¹⁰⁸Xe in the d5/2–g7/2 shell model with a surface delta force

¹⁰⁸Xe is modelled as four protons and four neutrons outside an inert ¹⁰⁰Sn core, in the finite basis of the orbits 1d5/2 and 0g7/2 at ε = 0 and 0.2 MeV. They interact only through the surface delta force −4πA δ(Ω₁₂), with all radial integrals set to 1 and A = 0.15 MeV for pairs of isospin 0 and 0.25 MeV for isospin 1. Bound the ground-state energy E, the lowest of 76,475 levels.

After allowing for any numerical error, bounds are rounded outwards (lower ones down, upper ones up). Gaps come from the printed numbers.

Diagonal elements of the interaction V, in MeV:
d5/2–d5/2, J = 0…5: −0.75, −0.24, −0.17, −0.14, −0.07, −0.21
d5/2–g7/2, J = 1…6: −0.77, −0.28, −0.19, −0.19, −0.08, −0.24 (T = 0) and 0, −0.06, 0, −0.13, 0, −0.35 (T = 1)
g7/2–g7/2, J = 0…7: −1.00, −0.31, −0.24, −0.15, −0.12, −0.14, −0.06, −0.24
Between J = 0 pairs in d5/2, g7/2, V ≈ [−0.75, −0.87; −0.87, −1.00].

Average over all determinants of protons (d5/2)⁴, neutrons (d5/2)⁴. Pair counts times means of the unrounded V, isospin 0 then 1, are (28/3)·(−0.192857) + (56/3)·(−0.150000) for d5/2–d5/2. With Σε = 0, this centroid gives E ≤ −4.59.

H is the sum over 28 pairs of V + (ε₁ + ε₂)/7, whose lowest eigenvalues, with their (J, T), are at least −1.718 (0, 1), −1.018 (1, 0), −0.436 (2, 1) and −0.376 (6, 1). So E ≥ 28·(−1.718) ≥ −48.11. By Yang's bound one pair state holds at most 8·22/(2·28) = 22/7 pairs, so filling the multiplets gives E ≥ (66/7)·(−1.718) + (66/7)·(−1.018) + (64/7)·(−0.436) ≥ −29.79.

Minimizing ⟨H⟩ over two-body density matrices that obey necessary conditions gives a lower bound. Coupled to good angular momentum, the matrix has 43 entries. D, Q and G require ⟨O†O⟩ ≥ 0 for O = aa, a†a† and a†a, and T1 and T2 require ⟨O†O + OO†⟩ ≥ 0 for a†a†a† and a†a†a, in blocks labelled by the rank and isospin of O. Where a row's optimum clearly violates a block not yet imposed, one is named.
conditions | blocks, largest size | E ≥ | gap | violated eigenvalue | time
D | 14, 3 | −48.099 | 700% | G(1, 0): −1.8 | 20 ms
DQ | 28, 3 | −48.099 | 700% | G(1, 0): −1.8 | 30 ms
DG | 30, 4 | −10.841 | 15% | T2(1/2, 1/2): −0.13 | 50 ms
DQG | 44, 4 | −10.841 | 15% | T2(1/2, 1/2): −0.13 | 70 ms
+T1 | 63, 17 | −10.841 | 15% | T2(1/2, 1/2): −0.13 | 0.2 s
+T2 | 84, 49 | −10.098 | 1.3% | – | 0.7 s
From above, Hartree–Fock (0.1 s) gives −6.946 and diagonalization (76,475 states, 4 s) gives −10.030. So −10.098 ≤ E ≤ −10.030 MeV, with the lower bound from the +T2 row, whose own certificate isn't printed. Gaps to that upper bound are shares of 5.440 MeV, the trial state's gain below the centroid.

In the trial state, the DQG certificate's squares make up its gap of 0.811 MeV (G 63%, D 37%). Of its 16 G blocks, these matter most. Listed, from unrounded values, are the lowest eigenvalue at the DQ optimum, the MeV lost if the block is dropped, its squares' value in the trial state, and the main transitions in its leading square.
block | eigenvalue | loss | value | transitions
(1, 0) | −1.78 | 5.0 | 0.02 | 37% g7/2→d5/2, 28% d5/2→g7/2, 25% g7/2→g7/2
(0, 1) | 0.93 | 3.1 | <0.001 | 57% g7/2→g7/2, 43% d5/2→d5/2
(5, 0) | −1.78 | 2.6 | 0.08 | 36% g7/2→d5/2, 27% g7/2→g7/2, 25% d5/2→g7/2
(3, 0) | −1.78 | 1.6 | 0.07 | 46% g7/2→g7/2, 30% d5/2→d5/2, 14% g7/2→d5/2
(1, 1) | −0.40 | 1.1 | 0.20 | 39% g7/2→d5/2, 26% d5/2→g7/2, 25% g7/2→g7/2
(2, 0) | −1.72 | 0.19 | 0.03 | 57% g7/2→d5/2, 43% d5/2→g7/2
(6, 0) | −1.72 | 0.18 | 0.05 | 55% g7/2→d5/2, 45% d5/2→g7/2
(4, 0) | −1.72 | 0.13 | 0.02 | 61% g7/2→d5/2, 39% d5/2→g7/2

The orbits' occupations (uncertified), and the number of pairs in the fullest J = 0 isotriplet, with I the total spin:
optimum | d5/2 | g7/2 | pairs | ⟨I²⟩
DQ | 3.56 | 4.44 | 28.00 | −606.6
DQG | 3.97 | 4.03 | 3.71 | 0.0
+T1 | 3.97 | 4.03 | 3.71 | 0.0
+T2 | 4.32 | 3.68 | 3.22 | 0.5
Hartree–Fock | 3.80 | 4.20 | 0.87 | 47.3
diagonalization | 4.01 | 3.99 | 3.18 | 0

Neighbouring nuclei, with the same H, have these two lower bounds and upper bound:
nucleus | DQG | +T2, proton number fixed exactly | E ≤
¹⁰⁶Xe | −7.37 | −6.65 | −6.60
¹⁰⁷Xe | −9.11 | −8.39 | −7.48
¹⁰⁸Xe | −10.85 | −10.08 | −10.03
¹⁰⁹Xe | −12.43 | −11.50 | −10.56
¹¹⁰Xe | −14.01 | −12.91 | −12.82
For ¹⁰⁸Xe itself, fixing the proton number sharpens the result to E ≥ −10.08 MeV. Removing a neutron from ¹⁰⁸Xe changes E by 1.64 to 2.60 MeV. E(¹⁰⁷Xe) + E(¹⁰⁹Xe) − 2E(¹⁰⁸Xe) is between 0.17 and 2.12, so ¹⁰⁸Xe lies below its neighbours' mean.